Four electrons on a sphere around a monopole

Four electrons move on a continuous sphere of radius R = 0.2 bohr, pierced evenly by one flux quantum (all Landau levels, no Zeeman term). In units of R and ħ²/mR², and with kinetic momenta π, H = Σ½πᵢ² + ΣV over six pairs, with V = 0.2/r along the chord r. E is the lowest level with S = 1, L = 1.

Bounds are rounded outwards (lower ones down, upper ones up). Gaps come from the printed numbers.

Shells l = 1/2, 3/2, 5/2, 7/2, … have energies 0.25, 1.75, 4.25, 7.75, … This symmetry first occurs in the configuration (1/2)³(3/2), and has 1, 3, 3, 4, 1, 7, 3, … multiplets at kinetic energies 2.5, 4, 5.5, 6.5, 7, 8, 9, … So r ≤ 2 gives E ≥ 2.5 + 6 × 0.1 = 3.1.

In Legendre polynomials 1/r = ΣPₖ and r = 4/3 − (4/5)P₁ − (4/21)P₂ − … By exchange symmetry and angular momentum J, that state and the first of some other symmetries have these numbers of pairs.
pair | J | ⟨1/r⟩ = ⟨P₀⟩ + ⟨P₁⟩ + … | ⟨r⟩ | S = 1, L = 1 | S = 0, L = 1 | S = 1, L = 2 | S = 0, L = 2
(1/2)², antisymmetric | 0 | 1 − 1/3 = 2/3 | 8/5 | 3/2 | 3/2 | 3/2 | 3/2
(1/2)², symmetric | 1 | 1 + 1/9 = 10/9 | 56/45 | 3/2 | 3/2 | 3/2 | 3/2
(1/2)(3/2), antisymmetric | 1 | 1 + 0 − 1/5 = 4/5 | 48/35 | 5/4 | 3/2 | 3/4 | 0
(1/2)(3/2), antisymmetric | 2 | 1 − 4/15 − 1/25 = 52/75 | 272/175 | 5/4 | 0 | 7/4 | 3/2
(1/2)(3/2), symmetric | 1 | 1 − 2/9 + 1/5 = 44/45 | 464/315 | 1/2 | 1/4 | 0 | 3/4
(1/2)(3/2), symmetric | 2 | 1 + 2/5 + 1/25 = 36/25 | 176/175 | 0 | 5/4 | 1/2 | 3/4
For S = 1, L = 1, first order is 2.5 + 0.2 × (1.0000 + 1.6667 + 1.0000 + 0.8667 + 0.4889), so E ≤ 3.505. Bazley's V ≥ Π(ΠV⁻¹Π)⁻¹Π, with Π projecting on this configuration, puts 1/⟨r⟩ for ⟨1/r⟩, giving 2.5 + 0.2 × (0.9375 + 1.2054 + 0.9115 + 0.8042 + 0.3394) ≈ 3.340. The untouched levels start at 4, so E ≥ 3.339.

Projecting V + c on all products under a kinetic cut leaves the others above cut − 6c. For example 1/(V + 2.8) ≈ 0.335 − 0.0189P₁ − 0.0165P₂ − 0.0146P₃ − … Against Rayleigh–Ritz there, relative to the Coulomb shift 0.991:
cut | multiplets | c | lower | upper | gap | time
5.5 | 4 | 0.3 | 3.420 | 3.500 | 8.1% | 30 ms
8 | 12 | 0.7 | 3.454 | 3.494 | 4.0% | 70 ms
11.5 | 36 | 1.3 | 3.467 | 3.492 | 2.5% | 0.16 s
15.5 | 78 | 2 | 3.473 | 3.491 | 1.8% | 0.49 s
20.5 | 167 | 2.8 | 3.476 | 3.491 | 1.5% | 2.6 s
At the last cut c = 0 would give 3.454. Altogether 3.476 ≤ E ≤ 3.491. In the trial state's main configurations, the projected (and trial) state has weight 0.996 (0.995) in (1/2)³(3/2), 0.002 (0.003) in (1/2)²(3/2)² and 0.001 (0.001) in (1/2)(3/2)³, and its pairs average P₁ ≈ −0.142 (−0.143), P₂ ≈ −0.041 (−0.042) and P₃ ≈ −0.0005 (−0.001).

The same method encloses those other symmetries' lowest levels.
symmetry | first in | first order | lowest level | against E
S = 0, L = 1 | (1/2)³(3/2) | 2.5 + 0.2 × (1.0000 + 1.6667 + 1.2000 + 0.2444 + 1.8000) ≈ 3.682 | [3.631, 3.663] | 0.140 to 0.187 above
S = 1, L = 2 | (1/2)³(3/2) | 2.5 + 0.2 × (1.0000 + 1.6667 + 0.6000 + 1.2133 + 0.7200) ≈ 3.540 | [3.506, 3.525] | 0.015 to 0.049 above
S = 0, L = 2 | (1/2)³(3/2) | 2.5 + 0.2 × (1.0000 + 1.6667 + 1.0400 + 0.7333 + 1.0800) ≈ 3.604 | [3.555, 3.581] | 0.064 to 0.105 above